Extended Bose–Hubbard model on the zigzag chain at filling 1/2

Each site of the infinite zigzag chain (short bonds join i to i + 1, and long bonds i to i + 2) holds any number of bosons, n = b†b. A site has 2 short bonds and 2 long bonds.
H = −Σ_short K_ij − 0.1 Σ_long K_ij + (3/2) Σ_short n_i n_j + 0.15 Σ_long n_i n_j + Σ u_i, with K_ij = b_i†b_j + h.c. and u = (5/2)n(n − 1).
Bound e, the lowest energy per site at mean density ⟨n⟩ = 1/2.

Bounds and percentage ranges are rounded outwards (lower ends down, upper ends up). Gaps and other percentages come from the printed numbers.

Anderson's bound writes H as a sum of overlapping cluster Hamiltonians h, each at least its lowest level. Single bonds need no chemical potential here. Each h conserves N = Σ n, so small N can be diagonalized (levels at or near the minimum are rounded down, to certified floors). For the tail of large N, h is bounded by a sum of one-site floors, since ±K_ij ≤ n_i + n_j, and n_i n_j ≥ 0.
A short bond has h = −K₁₂ + (3/2)n₁n₂ + (5/11)(u₁ + u₂). On |1, 1⟩, |2, 0⟩ (symmetrized) it is [3/2, −2; −2, 25/11]. For N = 0…2 the lowest levels are 0, −1.0001, −0.151. For whole n the floor is (25/22)n² − (47/22)n ≥ n − 2 on each end, so h ≥ N − 4, which is at least −1 from N = 3 on.
A long bond has 0.1 times the h of a short bond.
So e ≥ −1.0001 − 0.1001 ≥ −1.101.

For the star of bonds around a site, let h be 0.6u − 0.15n at the centre, plus the mean of 0.37u − 0.13n − K + 1.5n n_centre over its 2 short neighbours, plus the mean of 0.03u − 0.05n − 0.1K + 0.15n n_centre over its 2 long neighbours. For N = 0…6 the lowest levels are 0, −0.819, −0.8532, −0.8537, −0.831, −0.763, −0.672, and none is below −0.535 from there to N = 15. For whole n the floor is 1.5n² − 2.75n ≥ 0.3n − 1.55 on the centre, 0.4625n² − 1.0275n ≥ 0.3n − 0.865 on each of 2 tips and 0.0375n² − 0.1125n ≥ 0.3n − 1.125 on each of 2 tips, so h ≥ 0.3N − 5.53, which is at least −0.73 from N = 16 on. The stars add up to H with u replaced by u − 0.33n, so e ≥ 0.165 − 0.8537 ≥ −0.689.

Trial states bound e from above. The best Gutzwiller product of one-site states that was found has probabilities P(0), P(1), … ≈ 0.532, 0.436, 0.031, 0.001, <0.001, … with |⟨b⟩| = 0.65. From its unrounded amplitudes, on-site energy 0.1637, neighbours' interaction 0.4125 and hopping −0.9401 give e ≤ −0.363. Products of clusters of 2 sites, holding 1/2 of the short bonds, give −0.456. Matrix-product states of bond dimension 2, 4, 8 and 12 give −0.570, −0.591, −0.594 and −0.595.

In the table, a cluster's bonds first have equal weights within a class, each with its share of its ends. Then each u, n, K_ij and n_i n_j gets its own weight. The chemical potential is optimized for every entry. Sectors up to the listed N (lower for a row's smaller clusters) are certified one by one, on symmetric states, which hold the lowest level by Perron–Frobenius. A double star is a bond and every bond that touches it. A star's rim is the bonds among its tips. 'With all neighbours' adds every adjacent site, and all bonds among them. An asterisk means that the tail's floor is reached, so a higher N could do better. Gaps from the reweighted bounds to −0.595 are relative to T = 0.952, the size of the hopping energy in the matrix-product state.
clusters | sites | N ≤ | states in the largest sector | e ≥ (equal) | e ≥ (reweighted) | gap | seconds
bonds | 2, 2 | 24 | 13 | −1.101 | −1.101 | 53% | 0.2
triangles | 3 | 5 | 12 | −0.720 | −0.719 | 13% | 0.08
two triangles on one bond | 4 | 6 | 44 | −0.734 | −0.700 | 11% | 0.1
stars | 5 | 15 | 1200 | −0.703 | −0.689 | 9.9% | 1
stars with their rims | 5 | 9 | 365 | −0.663 | −0.645 | 5.3% | 0.5
6 consecutive sites | 6 | 13 | 4284 | −0.675 | −0.640* | 4.7% | 2
double stars | 6, 7 | 21 | 148148 | −0.680 | −0.631 | 3.8% | 180
triangles with all neighbours | 7 | 15 | 27192 | −0.643 | −0.622 | 2.8% | 9
bonds with all neighbours | 6, 7 | 15 | 27192 | −0.658 | −0.623 | 2.9% | 14
8 consecutive sites | 8 | 17 | 173052 | −0.651 | −0.621* | 2.7% | 120
9 consecutive sites | 9 | 13 | 101850 | −0.664* | −0.636* | 4.3% | 29

For the 8 consecutive sites, leaving the weights of n, of u or of the bonds unoptimized gives −0.621, −0.631 or −0.648. With all weights free, also making equivalent sites agree on every P(n) up to n = 4 is inconclusive, as that search ended with a weaker bound. Thus −0.621 ≤ e ≤ −0.595, and the Gutzwiller bound is too high by 24% to 28% of T.

With the hopping scaled by s, using reweighted 6 consecutive sites:
s | e ≥ | Gutzwiller e ≤ | its largest |⟨b⟩|
1/4 | 0.004 | 0.076 | <0.01
1/2 | −0.179 | 0.071 | 0.51
3/4 | −0.401 (limited by the tail) | −0.135 | 0.63
5/4 | −0.889 | −0.603 | 0.67
3/2 | −1.143 | −0.851 | 0.68
2 | −1.663 | −1.362 | 0.69
As e is concave in s, the true hopping energy at s = 1 is at least (−1.663 + 0.595)/1 = −1.068 and at most (−0.595 + 0.179)/0.5 = −0.832.